Onsager's bound for 55 line charges in an anisotropic harmonic trap

55 classical line charges (or point vortices) move in a plane: 40 of kind A (charge q = 1) and 15 of kind B (charge q = 6). A pair at distance r has the energy −qq′ ln r, and the trap gives each particle q(2x² + 3y²)/2. Enclose the lowest energy E₀.

Bounds are rounded outwards (lower ones down, upper ones up). Gaps come from the printed bounds, and shares of the gap are rounded so that they add up.

Onsager's idea is to smear each charge over a disc of radius a. By Newton's theorem that can only lower the repulsions, and it adds the self-energy q²(1/8 − ½ ln a). The result is a charged fluid, whose energy is convex in its density, so it can't lie below the fluid's equilibrium.

The fluid. A uniform ellipse with charge Q = 130 and semi-axes X, Y has the inner field 2Q(x/X, y/Y)/(X + Y). To cancel the trap it needs X(X + Y) = 130 and Y(X + Y) = 260/3. So (X + Y)² = 650/3, X = 8.8318 and Y = 5.8878. Its energy is Q²[3/8 − ½ ln((X + Y)/2)] = 16900[3/8 − ¼ ln(325/6)] = −10528.978.

Smearing also raises a particle's trap energy by (5/8)qa². The two costs are least at a² = (2/5)q, when the disc has the fluid's density, and then total q²(3/8 − ½ ln a). The table uses the unrounded a.
kind | a | cost each | cost in all
A | 0.6325 | 0.60407 | 24.163
B | 1.5492 | 5.62078 | 84.312
Subtracting 108.475 gives E₀ ≥ −10637.453.

The best of 300 numerical descents gives −10637.453 ≤ E₀ ≤ −10636.690. Smearing adds 58.00 to each of its second moments Σqx², which the table compares with the fluid's.
axis | fluid's edge | farthest particle | fluid's moment | crystal's | smeared crystal's
x | 8.83 | 8.22 | 2535 | 2477 | 2535
y | 5.89 | 5.39 | 1127 | 1069 | 1127

Overlapping discs account for 12.7% of the gap (uncertified, from unrounded values): 29 AA pairs within 1.26, the closest at 1.05 (1.6%); 66 AB pairs within 2.18, the closest at 1.93 (9.5%) and 14 BB pairs within 3.10, the closest at 2.85 (1.6%). The rest is the smeared crystal's energy above the fluid's. Relative to Σq² = 580, the gap is 0.13%. Other shapes, each at its best size, do no better:
smearing | lower bound | gap
hollow rings | −10665.5 | 5.0%
Gaussian clouds | −10648.7 | 2.1%
discs of one radius, 1.336 | −10662.5 | 4.5%